Uncertainty principles compared for a quadratic potential with a 1/r⁴ core in five dimensions

(a) A particle in five dimensions has H = −∇² + V with V = r² + 1/(4r⁴) (ħ²/2m = 1). E₀ is its lowest energy. Find which inequalities for the kinetic energy T bound E₀, and how well.
(b) As in (a), with V = 2r² + 1/(4r⁴).

Bounds are rounded outwards (lower ones down, upper ones up). Gaps and percentages come from the rounded numbers as printed.

(a) The ground state has no node, so work among radial states. Here ∇²ψ = ψ″ + 4ψ′/r, with weight r⁴.

The radial field r^q has divergence (q + 4)r^(q − 1), so Cauchy–Schwarz gives 4T⟨r^(2q)⟩ ≥ (q + 4)²⟨r^(q − 1)⟩². The power means ⟨r^k⟩^(1/k) grow with k.

Hardy, q = −1. T ≥ (9/4)⟨1/r²⟩, so H ≥ U = r² + 9/(4r²) + 1/(4r⁴), and
  r⁴(U − 993/320) = r⁶ − 993r⁴/320 + 9r²/4 + 1/4 = (r² − 8/5)²(r² + 31/320) + 1/500 ≥ 0
gives E₀ ≥ 993/320 > 3.103.

Coulomb, q = 0. With s = 1/⟨1/r⟩, T ≥ 4/s², while ⟨r²⟩ ≥ s² and ⟨1/r⁴⟩ ≥ 1/s⁴. So ⟨H⟩ ≥ F = s² + 4/s² + 1/(4s⁴), and
  s⁴(F − 81/20) = s⁶ − 81s⁴/20 + 4s² + 1/4 = (s² − 41/20)²(s² + 1/20) + s²/400 + 319/8000 ≥ 0
gives E₀ ≥ 81/20 = 4.05.

Heisenberg, q = 1. With s = √⟨r²⟩, T ≥ 25/(4s²), while ⟨r²⟩ = s² and ⟨1/r⁴⟩ ≥ 1/s⁴. So ⟨H⟩ ≥ F = s² + 25/(4s²) + 1/(4s⁴), and
  s⁴(F − 5) = s⁶ − 5s⁴ + 25s²/4 + 1/4 = s²(s² − 5/2)² + 1/4 ≥ 0
gives E₀ ≥ 5.

Upper bound. The mean energy of any trial state is at least E₀. Take ψ = φ = √r·e^(−9r²/16), so that ψ′/φ = 1/(2r) − 9r/8. Averaging over the normalized φ², ⟨rⁿ⁺²⟩/⟨rⁿ⟩ = 4(n + 6)/9, so ⟨1/r⁴⟩ = 81/128, ⟨1/r²⟩ = 9/16 and ⟨r²⟩ = 8/3. Then
  kinetic = ⟨81r²/64 − 9/8 + 1/(4r²)⟩ = 27/8 − 9/8 + 9/64 = 153/64
  potential = ⟨r² + 1/(4r⁴)⟩ = 8/3 + 81/512 = 4339/1536
and E₀ ≤ 153/64 + 4339/1536 = 8011/1536 < 5.216.

So 5.000 ≤ E₀ ≤ 5.216, a gap of 5.4% of the zero-point energy (4.01). Numerically (uncertified) E₀ ≈ 5.2017. On the same scale the lower bounds 3.103, 4.050 and 5.000 miss it by 52%, 29% and 5.0%, and the upper by 0.36%.

(b) Hardy, q = −1. T ≥ (9/4)⟨1/r²⟩, so H ≥ U = 2r² + 9/(4r²) + 1/(4r⁴), and
  r⁴(U − 35/8) = 2r⁶ − 35r⁴/8 + 9r²/4 + 1/4 = (r² − 9/8)²(2r² + 1/8) + 47/512 ≥ 0
gives E₀ ≥ 35/8 > 4.37.

Coulomb, q = 0. With s = 1/⟨1/r⟩, T ≥ 4/s², while ⟨r²⟩ ≥ s² and ⟨1/r⁴⟩ ≥ 1/s⁴. So ⟨H⟩ ≥ F = 2s² + 4/s² + 1/(4s⁴), and
  s⁴(F − 23/4) = 2s⁶ − 23s⁴/4 + 4s² + 1/4 = 2s²(s² − 3/2)² + (1/4)(s² − 1)² ≥ 0
gives E₀ ≥ 23/4 = 5.75.

Heisenberg, q = 1. With s = √⟨r²⟩, T ≥ 25/(4s²), while ⟨r²⟩ = s² and ⟨1/r⁴⟩ ≥ 1/s⁴. So ⟨H⟩ ≥ F = 2s² + 25/(4s²) + 1/(4s⁴), and
  s⁴(F − 57/8) = 2s⁶ − 57s⁴/8 + 25s²/4 + 1/4 = (s² − 9/5)²(2s² + 3/40) + s²/25 + 7/1000 ≥ 0
gives E₀ ≥ 57/8 > 7.12.

Upper bound. Take ψ = φ = √r·e^(−3r²/4), so that ψ′/φ = 1/(2r) − 3r/2. Averaging over the normalized φ², ⟨rⁿ⁺²⟩/⟨rⁿ⟩ = (n + 6)/3, so ⟨1/r⁴⟩ = 9/8, ⟨1/r²⟩ = 3/4 and ⟨r²⟩ = 2. Then
  kinetic = ⟨9r²/4 − 3/2 + 1/(4r²)⟩ = 9/2 − 3/2 + 3/16 = 51/16
  potential = ⟨2r² + 1/(4r⁴)⟩ = 4 + 9/32 = 137/32
and E₀ ≤ 51/16 + 137/32 = 239/32 < 7.47.

So 7.12 ≤ E₀ ≤ 7.47, a gap of 6.3% of the zero-point energy (5.55). Numerically (uncertified) E₀ ≈ 7.444. On the same scale the lower bounds 4.37, 5.75 and 7.12 miss it by 55%, 31% and 5.8%, and the upper by 0.47%.